Relaxation of a shock in a biased exclusion process with up to 2 particles a site

A particle hops from a site with a to a neighbour with b at rate u(a)v(b) times 4/5 to the right and 1/5 to the left, where u(1…2) = 2, 3 and v(0…1) = 3, 2. Detailed balance makes minus the generator similar to a symmetric H = Σhᵢ on the infinite chain. Bound Δ, the infimum of its positive spectrum over finite changes to the empty chain, the full chain and the kink that is empty on the left and full on the right.

All bounds are rounded outwards (lower ones down, upper ones up). The percentage width comes from the printed bounds, as does the percentage after “more than”, which is rounded up.

By occupations, minus the generator has these nonzero blocks on one bond:
01 10 (and 1 more with this spectrum): [[6,−6], [−24,24]]/5, eigenvalues 0, 6
02 11 20: [[9,−9,0], [−16,20,−4], [0,−36,36]]/5, characteristic polynomial x(25x² − 325x + 936), eigenvalues 0, (65 − √481)/10, (65 + √481)/10
The largest eigenvalue of any block is at most 87/10. The slowest blocks on two bonds are
001 010 100 (and 1 more with this spectrum): [[6,−6,0], [−24,30,−6], [0,−24,24]]/5, eigenvalues 0, 18/5, 42/5
002 011 020 101 110 200 (and 1 more with this spectrum): [[9,−9,0,0,0,0], [−16,26,−4,−6,0,0], [0,−36,45,0,−9,0], [0,−24,0,30,−6,0], [0,0,−16,−24,44,−4], [0,0,0,0,−36,36]]/5, eigenvalues 0, 2.92, 5.75, 7.30, 9, …
012 021 102 111 120 201 210: [[12,−6,−6,0,0,0,0], [−24,33,0,−9,0,0,0], [−24,0,33,−9,0,0,0], [0,−16,−16,40,−4,−4,0], [0,0,0,−36,42,0,−6], [0,0,0,−36,0,42,−6], [0,0,0,0,−24,−24,48]]/5, eigenvalues 0, 3.45, 33/5, 6.92, 42/5, …

Upper bounds. A lone particle or hole has the band w(1 − (4/5)cos k), with w = 6, so Δ ≤ 6/5. A kink's sector has exactly one zero mode, so by min–max the second level of any truncation is at least Δ. The configurations …0022…, …001122…, …0010122…, …002022…, …0012122… give [[9,−9,0,0,0], [−16,32,−6,−4,−6], [0,−24,42,0,0], [0,−36,0,54,0], [0,−24,0,0,42]]/5, whose lowest level is about 0.374 and whose second is at most 4.57. A droplet, a few particles in the empty chain or holes in the full one, has no zero mode, so its first level counts. It is taken up to translation, at k = 0. Keeping more and more configurations, and leaving out sectors that repeat a last bound:
sector of | configurations kept | Δ ≤ | seconds, including any abandoned larger truncations
…0022… | 5, 19, 147 | 4.57, 2.48, 1.48 | 0.4
…00122… | 6, 22, 164 | 5.41, 2.95, 1.59 | 0.4
…00200… | 3, 5, 9, 15, 31 | 3.31, 2.61, 2.38, 2.34, 2.33 | 0.02
…002100… | 8, 19, 53, 134, 526 | 4.29, 3.56, 3.33, 3.30, 3.30 | 0.7

Lower bounds. Let εₘ be the least nonzero level of m consecutive terms with open ends. Terms more than 1 apart commute, so their products are ≥ 0, and ‖h‖ ≤ 8.7. Squaring the block and adding its translates, as Knabe did, then gives Δ ≥ (mεₘ − 8.7)/(m − 1). Gosset and Mozgunov's weights j(m + 1 − j) on the terms give (28/27)(ε₆ − 261/280) at m = 6. More flexibly, a semidefinite program makes Σᵢⱼhᵢhⱼ/(m − |i − j|) − γΣhᵢ/m + Y⊗1 − 1⊗Y ≥ 0 on the block, where Y acts on the excited states of m − 1 terms, within each class of strings that they connect. Over all translates Y cancels and only distant products are missing, so H² ≥ γH and Δ ≥ γ.
m | largest matrix | εₘ ≥ | particles in it | Knabe | Gosset–Mozgunov | unknowns in Y | γ | seconds
2 | 7 | 2.918 | 2 | none | none | 5 | 1.135 | 0.02
3 | 19 | 2.253 | 4 | none | none | 57 | 1.182 | 0.05
4 | 51 | 1.917 | 4 | none | 0.210 | 513 | 1.1959 | 0.2
5 | 141 | 1.713 | 6 | none | 0.514 | 4355 | 1.1975 | 19
6 | 393 | 1.586 | 6 | 0.1632 | 0.678 | – | not run | 0.3

What mattered at m = 4. Each version of that inequality is limited by a worst block state (uncertified), whose products at distance 0, 1, … add up to about the best γ, in units of its energy. With Y = 0 it has 16, 34, 34, 16% of its energy on successive terms (averaged over degenerate states), whereas Y forces equal shares.
version | % of its energy in the leading parts of h, by particles n on the bond | products by distance | γ
Y = 0 | n = 1: 37, n = 3: 37, n = 2: 26 | 5.557, −4.813, 0.0002, ≈0 | 0.743
no products beyond distance 1 | n = 1: 44, n = 3: 44, n = 2: 12 | 5.810, −4.621 | 1.188
full | n = 1: 46, n = 3: 46, n = 2: 8 | 5.874, −4.681, 0.002, 0.0002 | 1.1959

So 1.1975 ≤ Δ ≤ 6/5, a width of 0.21% of the upper bound. No kink or droplet has a positive level more than 0.21% below the lower of the lone particle's and hole's bands.